Glauber dynamics of the Ising ferromagnet in a field on the body-centred cubic lattice

Every site of the body-centred cubic lattice (each site has 8 neighbours) has a spin + or −. A configuration's weight has a factor 4/3 per bond with equal spins and 5 per +. At rate 1 each site is redrawn given the rest. Bound the generator's least nonzero decay rate Δ, for all large periodic systems whose sides are multiples of 6 cells.

All bounds and ranges are rounded outwards (lower limits down, upper ones up). The percentage width comes from the printed bounds.

Dobrushin's bound. A one-site difference between two coupled copies heals at rate 1. It spreads to a neighbour no faster than its influence, the total variation by which it changes that neighbour's law. So Δ ≥ 1 − Σ influence. Throughout, outside neighbours are treated as independent, even if shared or adjacent, which only adds cases. A site's law, as one neighbour (the partner) changes, with one row for each value of its odds:
other neighbours | odds +:− without the partner | P(+) if the partner is +, − | influence (decimals rounded up)
+++++++ | 81920:2187 | 327680/334241, 20480/21209 | 0.0148
++++++− | 5120:243 | 20480/21209, 1280/1361 | 0.0252
+++++−− | 320:27 | 1280/1361, 80/89 | 0.0417
++++−−− | 20:3 | 80/89, 5/6 | 35/534
+++−−−− | 15:4 | 5/6, 45/61 | 35/366
++−−−−− | 135:64 | 45/61, 405/661 | 0.1250
+−−−−−− | 1215:1024 | 405/661, 3645/7741 | 0.1419
−−−−−−− | 10935:16384 | 3645/7741, 32805/98341 | 0.1373
With the largest influences rounded up, 1 − (8·0.1419) is about −0.14, so it fails.

Pairs. Minus the generator is a sum H of projectors hₓ = 1 − (conditional average over site x), which commute unless adjacent, so H² ≥ H + Σ{h,h′} over bonds. Also {h,h′} ≥ −c(h + h′), with c the two sites' maximal correlation given the rest. The largest distinct values:
their odds without each other | joint weights | c²
1215:1024, 1215:1024 | [[1476225,933120], [933120,1048576]] | 0.02012
So the largest c equals the largest influence, and this gains nothing on Dobrushin.

The coefficient of h may depend on the other sites, which h leaves alone. An exact check shows {h,h′} + ah + a′h′ ≥ 0 with these a, listed by the site's odds without its partner, for partner +, −:
81920:2187 → 0.07, −0.02; 5120:243 → 0.08, −0.03; 10935:16384 → 0.86, 0.07; 320:27 → 0.1, −0.03; 1215:1024 → 0.41, −0.05; 20:3 → 0.13, −0.03; 135:64 → 0.25, −0.05; 15:4 → 0.17, −0.04
Over its bonds, a site's a add up, for example, to −0.02 + 7·0.08 = 0.54 amid +++++++−; −2·0.03 + 6·0.1 = 0.54 amid ++++++−−; −3·0.03 + 5·0.13 = 0.56 amid +++++−−−; −4·0.03 + 4·0.17 = 0.56 amid ++++−−−−; 3·0.25 − 5·0.04 = 0.55 amid +++−−−−−; 2·0.41 − 6·0.05 = 0.52 amid ++−−−−−−; 0.86 − 7·0.05 = 0.51 amid +−−−−−−−. The largest possible sum is 0.56, so Δ ≥ 0.44.

Clusters. A semidefinite program shares the products in H² among the bonds and the connected sets of k sites, so that each set's Σb{h,h′} + Σah is ≥ 0 for every boundary. Then Δ ≥ 1 − Σa, summed over the sets that contain a site.
k | shapes | boundary cases | Δ ≥ (each a constant) | Δ ≥ (each a depends on the neighbours) | unknowns in the latter | seconds
2 | 1 | 36 | fails (≈ −0.13) | 0.493 | 16 | 0.05
3 | 1 | 288 | fails (≈ −0.13) | 0.572 | 55 | 0.5
4 | 3 | 2758 | fails (≈ −0.11) | 0.638 | 129 | 34
Without the positive products of non-neighbours, k = 4 gives 0.531.

Upper bound. Δ ≤ ⟨H²⟩/⟨H⟩ for any test function. Take Σεₓuₓ, with u = 1, −1 on +, − and ε of one sign. With dₓ = hₓuₓ, the ratio is 1 + 2Σ_bonds Re(ε*ε′)⟨dd′⟩/Σ_sites |ε|²⟨d²⟩. Each average lies between its extremes over all boundary conditions of a surrounding patch:
patch | ⟨d²⟩ | ⟨dd′⟩ | Δ ≤
16 sites (0.07 s) | 0.086 to 0.262 | −0.026 to −0.0014 | 0.958
20 sites (1 s) | 0.086 to 0.208 | −0.0123 to −0.0014 | 0.947
Per cell, the last is 1 + (−8·0.0014)/(0.208). So 0.638 ≤ Δ ≤ 0.947, a width of 33% of the upper bound.